Kerr modes with pair hopping on an infinite decorated chain of three sites per cell

The a are boson annihilation operators, with no limit on the numbers n = a†a. H is the sum of h over all shifts of the site numbers by multiples of 3. Enclose the ground-state energy per cell, e₀, for
  (a) h = −8a₁†a₁ − 8a₂†a₂ − 8a₃†a₃ + 7a₁†²a₁² + 6a₂†²a₂² + 7a₃†²a₃² − (8a₁² + 2a₂² + 4a₃² + a₂†²a₁² + a₃†²a₁² + a₄†²a₂² + a₆†²a₂² + a₆†²a₃² + h.c.)
  (b) h = a₁†a₁ + 2a₃†a₃ + 9a₁†²a₁² + 9a₂†²a₂² + 11a₃†²a₃² − (4a₁² + 8a₂² + 12a₃² + a₂†²a₁² + 2a₃†²a₁² + a₄†²a₂² + a₆†²a₂² + a₆†²a₃² + h.c.)
  (c) h = −8a₁†a₁ − 8a₂†a₂ − 8a₃†a₃ + 9a₁†²a₁² + 11a₂†²a₂² + 9a₃†²a₃² − (6a₁² + 12a₂² + 2a₃² + 2a₂†²a₁² + a₃†²a₁² + a₄†²a₂² + a₆†²a₂² + 2a₆†²a₃² + h.c.)
  (d) h = 2a₁†a₁ − 8a₂†a₂ + a₃†a₃ + 9a₁†²a₁² + 9a₂†²a₂² + 9a₃†²a₃² − (3a₁² + 12a₂² + 12a₃² + a₂†²a₁² + a₃†²a₁² + a₄†²a₂² + a₆†²a₂² + 2a₆†²a₃² + h.c.)

Bounds are rounded outwards (lower ones down, upper ones up). Percentages come from the rounded numbers as printed.

(a) With |A|² = A†A, put each term that changes the n's into a square:
  |a₁² − a₂²|² = a₁†²a₁² + a₂†²a₂² − (a₂†²a₁² + h.c.)
  |a₁² − a₃²|² = a₁†²a₁² + a₃†²a₃² − (a₃†²a₁² + h.c.)
  (1/20)|5a₂² − 4a₄²|² = (5/4)a₂†²a₂² + (4/5)a₄†²a₄² − (a₄†²a₂² + h.c.)
  |a₂² − a₆²|² = a₂†²a₂² + a₆†²a₆² − (a₆†²a₂² + h.c.)
  |a₃² − a₆²|² = a₃†²a₃² + a₆†²a₆² − (a₆†²a₃² + h.c.)
  (8/3)|−3 + a₁²|² = 24 + (8/3)a₁†²a₁² − (8a₁² + h.c.)
  (1/5)|−5 + 2a₂²|² = 5 + (4/5)a₂†²a₂² − (2a₂² + h.c.)
  (2/5)|−5 + 2a₃²|² = 10 + (8/5)a₃†²a₃² − (4a₃² + h.c.)
Since a†²a² = n(n − 1), what is left, up to shifts, is −39 and a function of each whole number n:
  (23/15)n₁(n₁ − 1) − 8n₁ ≥ −74/5, at n₁ = 3
  (39/20)n₂(n₂ − 1) − 8n₂ ≥ −123/10, at n₂ = 3
  (7/5)n₃(n₃ − 1) − 8n₃ ≥ −78/5, at n₃ = 3
The squares are nonnegative, so adding all this gives e₀ ≥ −817/10 = −81.7.

For an upper bound, take coherent states with α = (1.6, 1.6, 1.6) in every cell, which replace each a and a† by its α. Then ⟨h⟩ = −8·2.56 − 8·2.56 − 8·2.56 + 7·6.5536 + 6·6.5536 + 7·6.5536 − 16·2.56 − 4·2.56 − 8·2.56 − 2·6.5536 − 2·6.5536 − 2·6.5536 − 2·6.5536 − 2·6.5536 = −67.584.

Hence −81.7 ≤ e₀ ≤ −67.584, a gap of 21% of the trial energy's depth below the vacuum (at 0).

(b) Take
  |a₁² − a₂²|² = a₁†²a₁² + a₂†²a₂² − (a₂†²a₁² + h.c.)
  2|a₁² − a₃²|² = 2a₁†²a₁² + 2a₃†²a₃² − (2a₃†²a₁² + h.c.)
  (1/2)|a₂² − 2a₄²|² = (1/2)a₂†²a₂² + 2a₄†²a₄² − (a₄†²a₂² + h.c.)
  |a₂² − a₆²|² = a₂†²a₂² + a₆†²a₆² − (a₆†²a₂² + h.c.)
  |a₃² − a₆²|² = a₃†²a₃² + a₆†²a₆² − (a₆†²a₃² + h.c.)
  4|−1 + a₁²|² = 4 + 4a₁†²a₁² − (4a₁² + h.c.)
  (2/5)|−5 + 4a₂²|² = 10 + (32/5)a₂†²a₂² − (8a₂² + h.c.)
  6|−2 + a₃²|² = 24 + 6a₃†²a₃² − (12a₃² + h.c.)
What is left, up to shifts, is −38 and
  n₁ ≥ 0, at n₁ = 0
  (1/10)n₂(n₂ − 1) ≥ 0, at n₂ = 0
  2n₃ ≥ 0, at n₃ = 0
So e₀ ≥ −38.

For an upper bound, take coherent states with α = (1, 1.2, 1.2) in every cell. Then ⟨h⟩ = 1 + 2·1.44 + 9 + 9·2.0736 + 11·2.0736 − 8 − 16·1.44 − 24·1.44 − 2·1.44 − 4·1.44 − 2·1.44 − 2·2.0736 − 2·2.0736 = −31.0624.

Hence −38 ≤ e₀ ≤ −31.0624, a gap of 22% of the trial energy's depth below the vacuum (at 0).

(c) Take
  2|a₁² − a₂²|² = 2a₁†²a₁² + 2a₂†²a₂² − (2a₂†²a₁² + h.c.)
  |a₁² − a₃²|² = a₁†²a₁² + a₃†²a₃² − (a₃†²a₁² + h.c.)
  |a₂² − a₄²|² = a₂†²a₂² + a₄†²a₄² − (a₄†²a₂² + h.c.)
  |a₂² − a₆²|² = a₂†²a₂² + a₆†²a₆² − (a₆†²a₂² + h.c.)
  2|a₃² − a₆²|² = 2a₃†²a₃² + 2a₆†²a₆² − (2a₆†²a₃² + h.c.)
  3|−2 + a₁²|² = 12 + 3a₁†²a₁² − (6a₁² + h.c.)
  (4/7)|−7 + 3a₂²|² = 28 + (36/7)a₂†²a₂² − (12a₂² + h.c.)
  |−2 + a₃²|² = 4 + a₃†²a₃² − (2a₃² + h.c.)
What is left, up to shifts, is −44 and
  2n₁(n₁ − 1) − 8n₁ ≥ −12, at n₁ = 2
  (13/7)n₂(n₂ − 1) − 8n₂ ≥ −90/7, at n₂ = 3
  2n₃(n₃ − 1) − 8n₃ ≥ −12, at n₃ = 2
So e₀ ≥ −566/7 ≥ −80.8572.

For an upper bound, take coherent states with α = (1.5, 1.5, 1.5) in every cell. Then ⟨h⟩ = −8·2.25 − 8·2.25 − 8·2.25 + 9·5.0625 + 11·5.0625 + 9·5.0625 − 12·2.25 − 24·2.25 − 4·2.25 − 4·5.0625 − 2·5.0625 − 2·5.0625 − 2·5.0625 − 4·5.0625 = −68.0625.

Hence −80.8572 ≤ e₀ ≤ −68.0625, a gap of 19% of the trial energy's depth below the vacuum (at 0).

(d) Take
  (1/12)|3a₁² − 4a₂²|² = (3/4)a₁†²a₁² + (4/3)a₂†²a₂² − (a₂†²a₁² + h.c.)
  (1/3)|3a₁² − a₃²|² = 3a₁†²a₁² + (1/3)a₃†²a₃² − (a₃†²a₁² + h.c.)
  (1/36)|4a₂² − 9a₄²|² = (4/9)a₂†²a₂² + (9/4)a₄†²a₄² − (a₄†²a₂² + h.c.)
  (1/6)|3a₂² − 2a₆²|² = (3/2)a₂†²a₂² + (2/3)a₆†²a₆² − (a₆†²a₂² + h.c.)
  2|a₃² − a₆²|² = 2a₃†²a₃² + 2a₆†²a₆² − (2a₆†²a₃² + h.c.)
  3|−1 + a₁²|² = 3 + 3a₁†²a₁² − (3a₁² + h.c.)
  (3/11)|−11 + 4a₂²|² = 33 + (48/11)a₂†²a₂² − (12a₂² + h.c.)
  4|−3 + a₃²|² = 36 + 4a₃†²a₃² − (12a₃² + h.c.)
What is left, up to shifts, is −72 and
  2n₁ ≥ 0, at n₁ = 0
  (269/198)n₂(n₂ − 1) − 8n₂ ≥ −523/33, at n₂ = 3
  n₃ ≥ 0, at n₃ = 0
So e₀ ≥ −2899/33 ≥ −87.8485.

For an upper bound, take coherent states with α = (1, 1.6, 1.8) in every cell. Then ⟨h⟩ = 2 − 8·2.56 + 3.24 + 9 + 9·6.5536 + 9·10.4976 − 6 − 24·2.56 − 24·3.24 − 2·2.56 − 2·3.24 − 2·2.56 − 2·8.2944 − 4·10.4976 = −73.2784.

Hence −87.8485 ≤ e₀ ≤ −73.2784, a gap of 20% of the trial energy's depth below the vacuum (at 0).